Inner projections for two particles on a sphere, with inverse-quartic repulsion

Two spin-½ fermions on the surface of a sphere in ℝ³ have H = −½(∇₁² + ∇₂²) + V, with V = 8/r⁴ along the chord r, for unit radius. E is the lowest level of symmetry ³P°, whose states are functions of r times z₁ − z₂.

Bounds are rounded outwards (lower ones down, upper ones up). Gaps come from the printed numbers.

Write the state as f(r) times the free state with orbital momenta 0 and 1. On f, H = 1 + K + V, and means ⟨…⟩ have the weight r³ on [0, 2]. Here Krᵏ = ¼k(k + 4) rᵏ − k(k + 2) rᵏ⁻², so Kr = −3/r + (5/4)r and Kr² = −8 + 3r². Its levels are 0, 3, 8, … ⟨Krᵏ⟩ = 0 and ⟨r⟩ = 8/5 give ⟨r⁻¹⟩ = 2/3, ⟨r²⟩ = 8/3, ⟨r³⟩ = 32/7, ⟨r⁴⟩ = 8, ⟨r⁵⟩ = 128/9, ⟨r⁶⟩ = 128/5, ⟨r⁷⟩ = 512/11 and ⟨r⁸⟩ = 256/3.

Schwarz's inequality gives V ≥ |g⟩⟨g|/⟨g²/V⟩ for any g. Choosing g = (K − ε)f makes this weaker repulsion solvable: it lifts as many of K's levels above ε as the quadratic form G = ⟨fg⟩ + ⟨g²/V⟩ has negative directions. Try f = 1, with Kf = 0 and 1/V = r⁴/8:
⟨r⁴f²⟩ = ⟨r⁴⟩ = 8.
So G = ε² − ε, negative from 0 to 1.000. Hence E − 1 ≥ 1.000.

At ε = 1.312, one level must be lifted:
f = 1 − 1.5r − 0.37r²
g = 4.5/r + 1.648 + 0.093r − 0.62456r²
⟨fg⟩ ≈ ⟨4.5/r − 5.102 − 4.044r − 1.37382r² + 0.90243r³ + 0.231087r⁴⟩ ≈ −6.2618
⟨g²/V⟩ ≈ ⟨2.53125r² + 1.854r³ + 0.444113r⁴ − 0.664314r⁵ − 0.256238r⁶ − 0.014521r⁷ + 0.0487594r⁸⟩ ≈ 6.2555.
G ≈ −0.0063 < 0, so E − 1 ≥ 1.312. Bazley's projection on 1, 2, 4, 8 and 16 of K's eigenfunctions gives 1.000, 1.299, 1.3181, 1.319095 and 1.31914834.

Building f from the first n of 1, r, r², …, with Rayleigh–Ritz in r, r², r³, …, encloses E − 1. Gaps are relative to V's shift of this level, about 1.32.
n | lower | upper | gap | time
2 | 1.304 | 1.329 | 1.9% | 10 ms
3 | 1.3129 | 1.3223 | 0.71% | 10 ms
4 | 1.3184 | 1.3205 | 0.16% | 20 ms
6 | 1.31905 | 1.31921 | 0.012% | 20 ms
8 | 1.3191458 | 1.3191546 | 0.00067% | 40 ms
12 | 1.31914858 | 1.31914872 | 1.1×10⁻⁵% | 80 ms
16 | 1.3191486381 | 1.3191486417 | 2.7×10⁻⁷% | 0.13 s
So 2.3191486381 ≤ E ≤ 2.3191486417.